Density-matrix bounds for the dicyanamide ion (C₂N₃⁻) as the C1–N1 bond stretches, (8e, 8o)

The model geometry is planar C2v, with these bond lengths in Å: C1–N1, C2–N3 1.16; C1–N2, C2–N2 1.26. Angles: N1–C1–N2 180°, N2–C2–N3 180°, C2–N2–C1 141°. From there C1–N1 is set to r = 1, 1.16, 1.4, 1.7, 2, 2.3 and 2.9 Å, the pieces moving rigidly. At each point H is the Coulomb Hamiltonian of 8 electrons in the 8 natural orbitals of a ¹A′ CASSCF/cc-pVDZ solution, with 13 inner orbitals (11 a′, 2 a″) kept full. This finite model is defined by its integrals in double precision, and its lower bounds say nothing about the continuum.

Orbitals at 1.16 Å (Cs labels; main atomic weights):
1 (a′): σ(C1–N2); N2 2p 46%, C1 2s 22%, C1 2p 19%
2 (a′): σ(C1–N1); N1 2p 55%, C1 2p 23%
3 (a″): π(C1–N1); N1 2p 61%, C1 2p 36%
4 (a′): in-plane π(C1–N1); N1 2p 59%, C1 2p 38%
5 (a′): in-plane π*(C1–N1); C1 2p 51%, N1 2p 40%
6 (a″): π*(C1–N1); C1 2p 50%, N1 2p 38%
7 (a′): σ*(C1–N1, C1–N2); C1 2s 51%, N1 2p 21%
8 (a′): σ*(C1–N1, C1–N2); C1 2p 41%, N2 2s 19%, N2 2p 16%

E(r) is H's lowest singlet eigenvalue, in millihartree (mEh) from −239.104 hartree. The correlation energy will mean its depth below the restricted Hartree–Fock solution of H that is reached from Φ, the closed-shell determinant of these orbitals with most weight in that state. How do the lower bounds hold up along this path, and do MP2 or coupled cluster fall below them?

Energy bounds are rounded outwards (lower ones down, upper ones up), and MP2, CCSD and CCSD(T) energies towards E. The bounds' gaps, and the percentages that follow, come from the printed numbers.

⟨H⟩ is linear in the one- and two-electron density matrices (the moments), so its minimum under conditions that every state obeys is a lower bound, here certified in interval arithmetic. The minimizing moments are called the optimum. With annihilators a, occupations n = a†a and their total N, ⟨B†B⟩ ≥ 0 for any linear combination B of monomials aa (D), a†a† (Q) or a†a (G). For aaa (T1) or a†aa (T2), the three-electron terms cancel in ⟨B†B + BB†⟩ ≥ 0. The moments are spin-invariant, and obey the sum rules ⟨X(N − 8)⟩ = ⟨XS_z⟩ = 0 for X = 1 or a†a.

Full CI gives the trial state Ψ (¹A′), which is numerically exact, so the gaps below are the lower bounds' own slack.
r | natural occupations | weight of Φ | correlation energy | E ≤
1 Å | 1.99 1.99 1.97 1.97 0.03 0.03 0.01 0.01 | 0.96 | 104 | −22.098
1.16 Å | 1.99 1.98 1.95 1.95 0.05 0.05 0.02 0.01 | 0.94 | 126 | −125.827
1.4 Å | 1.99 1.96 1.92 1.91 0.09 0.08 0.04 0.01 | 0.90 | 163 | −73.153
1.7 Å | 1.99 1.92 1.87 1.85 0.15 0.13 0.08 0.01 | 0.83 | 193 | 51.85
2 Å | 1.99 1.87 1.83 1.76 0.24 0.17 0.14 0.01 | 0.76 | 181 | 147.65
2.3 Å | 1.99 1.83 1.77 1.63 0.35 0.21 0.20 0.01 | 0.67 | 159 | 208.26
2.9 Å | 1.99 1.97 1.38 1.20 0.80 0.62 0.03 0.01 | 0.41 | 182 | 246.44

Lower bounds, with each gap as a share of the correlation energy:
r | DQ | DQG | DQG+T1 | DQG+T1+T2
1 Å | −457 (418%) | −29.97 (7.6%) | −24.96 (2.8%) | −22.430 (0.32%)
1.16 Å | −706 (460%) | −135.66 (7.8%) | −129.97 (3.3%) | −126.452 (0.50%)
1.4 Å | −915 (516%) | −87.41 (8.7%) | −80.30 (4.4%) | −74.592 (0.88%)
1.7 Å | −1106 (600%) | 29.5 (12%) | 39.32 (6.5%) | 48.62 (1.7%)
2 Å | −1273 (785%) | 117.7 (17%) | 129.99 (9.8%) | 141.72 (3.3%)
2.3 Å | −1429 (1030%) | 171.7 (23%) | 187.2 (13%) | 198.50 (6.1%)
2.9 Å | −1653 (1044%) | 220.1 (14%) | 237.49 (4.9%) | 243.25 (1.8%)
mean seconds | 0.2 | 0.3 | 0.7 | 5.6

Next is the DQG optimum, uncertified. An eigenvalue is the least value of a condition's mean square over B with coefficients of norm 1 (– if above −10⁻⁵). At 2.3 Å and 2.9 Å another singlet is so close that the optimum may resemble a mixture of states.
r | DQG gap | largest difference from Ψ's occupations | T1 eigenvalue | T2 eigenvalue | gap closed by T1
1 Å | 7.872 | 0.0034 | −0.0035 | −0.0045 | 64%
1.16 Å | 9.833 | 0.0056 | −0.0049 | −0.0063 | 58%
1.4 Å | 14.257 | 0.012 | −0.0079 | −0.0099 | 50%
1.7 Å | 22.35 | 0.025 | −0.014 | −0.021 | 44%
2 Å | 29.95 | 0.035 | −0.021 | −0.034 | 41%
2.3 Å | 36.56 | 0.067 | −0.042 | −0.057 | 42%
2.9 Å | 26.34 | 0.085 | −0.074 | −0.11 | 66%

At 1.16 Å, Ψ has the leading weights |22220000⟩ 0.938, |22111100⟩ 0.015, |22202000⟩ 0.012 (digits are occupations of that point's natural orbitals, in order). The DQG optimum violates T1, for example on orbitals 1 [σ(C1–N2)], 5 [in-plane π*(C1–N1)] and 7, 8 [σ*(C1–N1, C1–N2)]. Take B₁ = a₇↑a₅↑a₁↓ and B₂ = a₈↑a₅↑a₁↓ (braces are anticommutators).
rounded mean of | Ψ | DQG
{B₁†, B₁} = n₁↓n₅↑n₇↑ + (1−n₁↓)(1−n₅↑)(1−n₇↑) = 1 − n₁↓ − n₅↑ − n₇↑ + n₁↓n₅↑ + n₁↓n₇↑ + n₅↑n₇↑ | 0.0042 | 0.0022
{B₂†, B₂} = n₁↓n₅↑n₈↑ + (1−n₁↓)(1−n₅↑)(1−n₈↑) | 0.0020 | −0.0003
{B₁†, B₂} = [n₁↓n₅↑ − (1−n₁↓)(1−n₅↑)]a†₇↑a₈↑ = −(1 − n₁↓ − n₅↑)a†₇↑a₈↑ | 0.0023 | 0.0019
The last column's −0.0003 for B₂ is already impossible, and the cross term makes it worse. For B = B₁ − B₂, ⟨B†B + BB†⟩ = 0.0022 − 0.0003 − 2×0.0019 = −0.0019, against 0.0016 in Ψ. Alone, this 2×2 block gives E ≥ −135.61, closing 0.5% of the gap.

That optimum also violates T2, for example on orbitals 1 [σ(C1–N2)], 3 [π(C1–N1)] and 7, 8 [σ*(C1–N1, C1–N2)]. Take B₁ = a†₃↓a₇↓a₁↑ and B₂ = a†₃↓a₈↓a₁↑.
rounded mean of | Ψ | DQG
{B₁†, B₁} = n₁↑(1−n₃↓)n₇↓ + (1−n₁↑)n₃↓(1−n₇↓) = n₃↓ − n₁↑n₃↓ + n₁↑n₇↓ − n₃↓n₇↓ | 0.0050 | 0.0034
{B₂†, B₂} = n₁↑(1−n₃↓)n₈↓ + (1−n₁↑)n₃↓(1−n₈↓) | 0.0021 | −0.0002
{B₁†, B₂} = [n₁↑(1−n₃↓) − (1−n₁↑)n₃↓]a†₇↓a₈↓ = (n₁↑ − n₃↓)a†₇↓a₈↓ | 0.0023 | 0.0018
The last column's −0.0002 for B₂ is already impossible, and the cross term makes it worse. For B = B₁ − 2B₂, ⟨B†B + BB†⟩ = 0.0034 − 4×0.0002 − 4×0.0018 = −0.0046, against 0.0042 in Ψ. Alone, this 2×2 block gives E ≥ −135.64, closing 0.2% of the gap.

At 2.3 Å, where the DQG gap is largest in mEh, Ψ has the leading weights |22220000⟩ 0.671, |22202000⟩ 0.084, |22111010⟩ 0.039. The DQG optimum violates T1, for example on orbitals 2 [σ(C1–N1)], 6 [σ*(C1–N1)] and 7 [π*(C1–N1, C1–N2)]. Take B₁ = a₇↑a₆↑a₂↓ and B₂ = a₇↓a₆↑a₂↑.
rounded mean of | Ψ | DQG
{B₁†, B₁} = n₂↓n₆↑n₇↑ + (1−n₂↓)(1−n₆↑)(1−n₇↑) = 1 − n₂↓ − n₆↑ − n₇↑ + n₂↓n₆↑ + n₂↓n₇↑ + n₆↑n₇↑ | 0.031 | 0.013
{B₂†, B₂} = n₂↑n₆↑n₇↓ + (1−n₂↑)(1−n₆↑)(1−n₇↓) | 0.025 | 0.001
{B₁†, B₂} = [n₆↑ + (1−n₆↑)]a†₂↓a†₇↑a₇↓a₂↑ = a†₂↓a†₇↑a₇↓a₂↑ | 0.010 | 0.021
In the last column the cross term's size exceeds the Cauchy–Schwarz limit √(0.013×0.001) = 0.004. For B = B₁ − B₂, ⟨B†B + BB†⟩ = 0.013 + 0.001 − 2×0.021 = −0.028, against 0.036 in Ψ. Alone, this 2×2 block gives E ≥ 172.0, closing 0.8% of the gap.

That optimum also violates T2, for example on orbitals 2 [σ(C1–N1)], 3 [π(C1–N1)] and 4 [in-plane π(C1–N1)]. For B = a†₂↓a₄↑a₃↑, {B†, B} = (1−n₂↓)n₃↑n₄↑ + n₂↓(1−n₃↑)(1−n₄↑) = n₂↓ − n₂↓n₃↑ − n₂↓n₄↑ + n₃↑n₄↑ has the mean 0.034 in Ψ, but −0.019 in that optimum. Alone, this inequality gives E ≥ 171.9, closing 0.5% of the gap.

At 2.9 Å, Ψ has the leading weights |22220000⟩ 0.405, |22202000⟩ 0.266, |22020200⟩ 0.181. The DQG optimum violates T1, for example on orbitals 3 [N1 2pπ], 4 [in-plane π(C1–N1)], 5 [in-plane π*(C1–N1)] and 6 [N1 2p]. Take B₁ = a₆↓a₆↑a₃↑ and B₂ = a₅↓a₄↑a₃↑.
rounded mean of | Ψ | DQG
{B₁†, B₁} = n₃↑n₆↑n₆↓ + (1−n₃↑)(1−n₆↑)(1−n₆↓) = 1 − n₃↑ − n₆↑ − n₆↓ + n₃↑n₆↑ + n₃↑n₆↓ + n₆↑n₆↓ | 0.000 | 0.035
{B₂†, B₂} = n₃↑n₄↑n₅↓ + (1−n₃↑)(1−n₄↑)(1−n₅↓) | 0.001 | 0.017
{B₁†, B₂} = [n₃↑ + (1−n₃↑)]a†₆↑a†₆↓a₅↓a₄↑ = a†₆↑a†₆↓a₅↓a₄↑ | 0.000 | 0.056
In the last column the cross term's size exceeds the Cauchy–Schwarz limit √(0.035×0.017) = 0.024. For B = B₁ − B₂, ⟨B†B + BB†⟩ = 0.035 + 0.017 − 2×0.056 = −0.060, against 0.001 in Ψ. Alone, this 2×2 block gives E ≥ 220.3, closing 0.8% of the gap.

MP2, CCSD (iterated from the CISD amplitudes) and CCSD(T) are floating-point values for the same H, on the restricted Hartree–Fock solution that Φ relaxes to. A value below a lower bound is marked with the first rung that shows it. A ? means that the printed bounds do not decide. Unmarked values lie above E.
r | HOMO–LUMO gap (hartree) | MP2 | CCSD | CCSD(T)
1 Å | 1.08 | −11.6 | −21.51 | −21.63
1.16 Å | 0.87 | −117.6 | −124.54 | −124.80
1.4 Å | 0.66 | −72.46 | −69.5 | −70.7
1.7 Å | 0.49 | 65.3 | 61.7 | 54.6
2 Å | 0.40 | 210.5 | 165.7 | 145.5 ?
2.3 Å | 0.32 | 281.2 | 236.0 | 199.2 ?
2.9 Å | 0.20 | 341.5 | 247.46 | 242.5 < DQG+T1+T2
CCSD(T) is below this H's exact energy at 2.9 Å, by at least 243.25 − 242.5 = 0.75 mEh (0.41% of the correlation energy).

One point's lower bound and another's upper bound enclose E(2.9 Å) − E(1.16 Å), which the trial energies put at 372.267.
conditions | at least | at most | width over that
DQG | 220.1 − (−125.827) = 345.927 | 246.44 − (−135.66) = 382.1 | 9.7%
DQG+T1 | 237.49 − (−125.827) = 363.317 | 246.44 − (−129.97) = 376.41 | 3.5%
DQG+T1+T2 | 243.25 − (−125.827) = 369.077 | 246.44 − (−126.452) = 372.892 | 1.0%
DQG proves that 1.16 Å is the lowest of these points in this orbital space, whereas DQ cannot rule out 1 Å, 1.4 Å, 1.7 Å, 2 Å, 2.3 Å or 2.9 Å.